Lower bounds from smaller clusters, for charges (+3, +2, −2, −2) of masses (3, 1, 1, 1)

Four point charges move in continuous three-dimensional space, with H = Σ pᵢ²/2mᵢ + Σᵢ<ⱼ qᵢqⱼ/rᵢⱼ and ħ = 1. Particles 1 to 4 have charges +3, +2, −2, −2 and masses 3, 1, 1, 1. E is the bottom of the spectrum, at zero total momentum, with identical particles symmetric in space. Labels such as 13 name groups of particles. Bound E by splitting H.

Bounds are rounded outwards (lower ones down, upper ones up), with each ν in the sums over pairs rounded down. Gaps, and percentages of them, come from the printed numbers.

If H is split into pieces, E is at least the sum of their ground energies. An attraction −g/r with kinetic energy νk²/2, where the momentum k is conjugate to the separation, has the ground energy −g²/(2ν). An isolated pair has ν = 1/mᵢ + 1/mⱼ:
attracting pairs | g | ν | energy alone
13, 14 | 6 | 4/3 | −13.5
23, 24 | 4 | 2 | −4

Drop the repulsions (12, 34) and divide each particle's kinetic energy equally among its attractions. Rounded down, the pairs get ν₁₃ = ν₁₄ = 2/3; ν₂₃ = ν₂₄ = 1, so E ≥ −½[2 × 36/(2/3) + 2 × 16/1] = −70.000. Better, particle 1 gives 0.5 to 13 and 0.5 to 14; 2 gives 0.5 to 23 and 0.5 to 24; 3 gives 0.83 to 13 and 0.17 to 23; 4 gives 0.83 to 14 and 0.17 to 24. Then ν₁₃ = ν₁₄ = 0.9966; ν₂₃ = ν₂₄ = 0.67, and E ≥ −½[2 × 36/0.9966 + 2 × 16/0.67] ≥ −60.004.

At zero total momentum p₁ can be eliminated, and any combination Σcₙpₙ with cⱼ − cᵢ = 1 (and c₁ = 0) is conjugate to the separation of i and j. A semidefinite program picks
k₁₃ = 0.36p₂ + p₃ + 0.17p₄, ν₁₃ = 1.17
k₁₄ = 0.36p₂ + 0.17p₃ + p₄, ν₁₄ = 1.17
k₂₃ = −0.68p₂ + 0.32p₃ − 0.1p₄, ν₂₃ = 1.099
k₂₄ = −0.68p₂ − 0.1p₃ + 0.32p₄, ν₂₄ = 1.099
To three decimals, Σνk² is 1.32p₂² + 1.327p₃² + 1.327p₄² + 0.657p₂·p₃ + 0.657p₂·p₄ + 0.655p₃·p₄, and twice the kinetic energy is 1.333p₂² + 1.333p₃² + 1.333p₄² + 0.667p₂·p₃ + 0.667p₂·p₄ + 0.667p₃·p₄. Unrounded, the latter minus the former is positive semidefinite. So E ≥ −½[2 × 36/1.17 + 2 × 16/1.099] ≥ −45.328.

A triple can also keep part of a repulsion. Each takes a positive part of the kinetic form, which fixes its three ν (rounded here, with their shares of the isolated values; the rest of each is spent in triples that lack that pair). Its energy is at least inf (hφ)/φ for its Hamiltonian h and any φ > 0 (Barta). Here log φ is a polynomial of 255 terms in compactified distances, and Bernstein expansions verify the infimum. With optimized shares:
134: potential −3.84/r₁₃ − 3.84/r₁₄ + 4/r₃₄, with ν₁₃ = 0.7668 (58%), ν₁₄ = 0.7668 (58%), ν₃₄ = 0.6797 (34%). Its pair 13 alone would have −9.615, and the triple is above −9.9235.
123 (and likewise 124): potential −2.16/r₁₃ − 4/r₂₃ + 3/r₁₂, with ν₁₃ = 0.5574 (42%), ν₂₃ = 1.5223 (76%), ν₁₂ = 0.4171 (31%). Its pair 23 alone would have −5.255, and the triple is above −5.2867.
No attraction goes to 234. So E ≥ −9.9235 − 2 × 5.2867 ≥ −20.497.

From above, 200 correlated Gaussians give E ≤ −19.134, in ball arithmetic. Relative to that energy:
pieces | E ≥ | gap | seconds
pairs, equal shares | −70.000 | 266% | –
pairs, tuned shares | −60.004 | 214% | –
pairs, mixed momenta | −45.328 | 137% | 0.03
triples | −20.497 | 7.1% | 53
Thus −20.497 ≤ E ≤ −19.134, from the row for triples. Triples close 95% of the gap that pairs leave.

The rest is uncertified. The triples' own trial energies add up to −20.359, so up to about 10% of their gap comes from bounding them, and the rest from the splitting. With the repulsions dropped, the best triples would give about −44.0. In the Gaussian state the repulsion is 7.08 (12) and 7.60 (34), or 56% of the pairs' gap of 26.194. Each triple's mean in that state exceeds its bound. The last column is the loss, relative to |E|, of the best splitting without that triple and its copies.
triple | mean | excess, over all copies | loss without it
134 | −9.3833 | 0.5402 | 40%
123 (×2) | −4.8755 | 0.8224 | 63%

The relaxations' optimal ⟨1/r⟩, beside the Gaussian state's:
pairs | coupling | pairs' optimum | triples' optimum | Gaussians
12 | +6 | dropped | 1.2 | 1.18
13, 14 | −6 | 5.13 | 3.3 | 3.49
23, 24 | −4 | 3.64 | 1.7 | 1.39
34 | +4 | dropped | 1.4 | 1.90